A sum of squares for a compass model in a field on an infinite chain with second-neighbour bonds

Each site has a spin ½ with Pauli matrices X, Y, Z, and a string is a product of these. H is the sum of h over all shifts of the site numbers. Enclose the ground-state energy per site, e₀, for
  (a) h = X₁X₂ + 2Z₁Z₃ − Z₁
  (b) h = −3Z₁Z₂ − 3X₁X₃ − 2X₁

Bounds are rounded outwards (lower ones down, upper ones up). Unless stated otherwise, percentages come from the rounded numbers as printed.

(a) Giving each term its own lowest eigenvalue, e₀ ≥ −4. The aim is to write the energy as a constant plus squares A†A, whose means cannot be negative. H is unchanged by shifts. Average the ground state over them, and write ≃ between operators that then have equal means. In A†A, two strings with real coefficients leave a cross term only if they commute, and a relative factor i reverses that. Take
  A₁ = 4X₁X₂ − Z₁Z₃ + 9Z₁ + 8Z₃ + 4iY₁X₂ − 3iY₁X₂Z₃
    A₁†A₁ = 187 + 2X₁X₂Z₃ − 48Z₁ + 168Z₁Z₃ − 42Z₃ + 78X₁X₂ ≃ 187 + 2X₁X₂Z₃ − 90Z₁ + 168Z₁Z₃ + 78X₁X₂
Let W = A₁†A₁, and compare it with the energy term by term:
operator | coefficient in W | in 90h
X₁X₂ | 78 | 90
Z₁Z₃ | 168 | 180
Z₁ | −90 | −90
X₁X₂Z₃ | 2 | 0
1 | 187 | 0
So 90h ≃ W − 187 + 12X₁X₂ + 12Z₁Z₃ − 2X₁X₂Z₃. As ⟨W⟩ ≥ 0 and no string's mean exceeds 1 in size, e₀ ≥ (−187 − 12 − 12 − 2)/90 = −71/30 ≥ −2.3667.

For an upper bound, take the uniform mixture with Z₁Z₃ = Z₂Z₄ = −1, repeated every two sites. Only products of the fixed strings have nonzero means, so ⟨X₁X₂⟩ = ⟨Z₁⟩ = ⟨X₂X₃⟩ = ⟨Z₂⟩ = 0. The terms of h and of its shift by 1 give e₀ ≤ [2·(−1) + 2·(−1)]/2 = −2.

Hence −2.3667 ≤ e₀ ≤ −2, a gap of 18% of the trial energy's depth below the spectrum's mean (at 0). A ring of 12 sites gives −2.067 (uncertified).

(b) Term by term, e₀ ≥ −8. Average as before. Take
  A₁ = 1 − 4Z₂Z₃ + 2iZ₂Y₃ + 2iX₁Z₂Y₃ + Z₂Z₄
    A₁†A₁ = 26 − 8Z₂Z₃ + 2Z₂Z₄ − 16X₃ − 16X₁X₃ − 8Z₃Z₄ + 8X₁ ≃ 26 − 16Z₁Z₂ + 2Z₁Z₃ − 8X₁ − 16X₁X₃
  A₂ = 5Z₁Z₂ − 3Z₂Z₃ − 4iY₁Z₂
    A₂†A₂ = 50 − 30Z₁Z₃ − 40X₁
Let W = 15A₁†A₁ + A₂†A₂:
operator | in W | in 80h
Z₁Z₂ | 15·(−16) = −240 | −240
X₁X₃ | 15·(−16) = −240 | −240
X₁ | 15·(−8) − 40 = −160 | −160
Z₁Z₃ | 15·2 − 30 = 0 | 0
1 | 15·26 + 50 = 440 | 0
So 80h ≃ W − 440. As ⟨W⟩ ≥ 0, e₀ ≥ −11/2 = −5.5.

For an upper bound, start from the state with X₁ = X₂ = 1, repeated every two sites. With c = cos θ and s = sin θ, U = exp(iθG/2) has U†PU = cP + i·sPG if P anticommutes with G. Apply U, with all its repeats, in turn for
  G = Z₁Y₂, c₁ = 40/41, s₁ = 9/41
  G = Y₂Z₃, c₂ = 40/41, s₂ = 9/41
Only products of the fixed strings have nonzero means in the starting state, so ⟨Z₁Z₂⟩ = s₁c₂ = 360/1681, ⟨X₁X₃⟩ = ⟨X₂X₄⟩ = c₁²c₂² = 2560000/2825761, ⟨X₁⟩ = ⟨X₂⟩ = c₁c₂ = 1600/1681, ⟨Z₂Z₃⟩ = c₁s₂ = 360/1681. The terms of h and of its shift by 1 give e₀ ≤ [−3·(360/1681) − 3·(2560000/2825761) − 2·(1600/1681) − 3·(360/1681) − 3·(2560000/2825761) − 2·(1600/1681)]/2 ≤ −5.2639.

Hence −5.5 ≤ e₀ ≤ −5.2639, a gap of 4.5% of the trial energy's depth below the spectrum's mean (at 0). A ring of 12 sites gives −5.295. Of the unrounded lower bound's slack in that ring, in shares rounded to add up, the squares in turn hold 44%, 56%.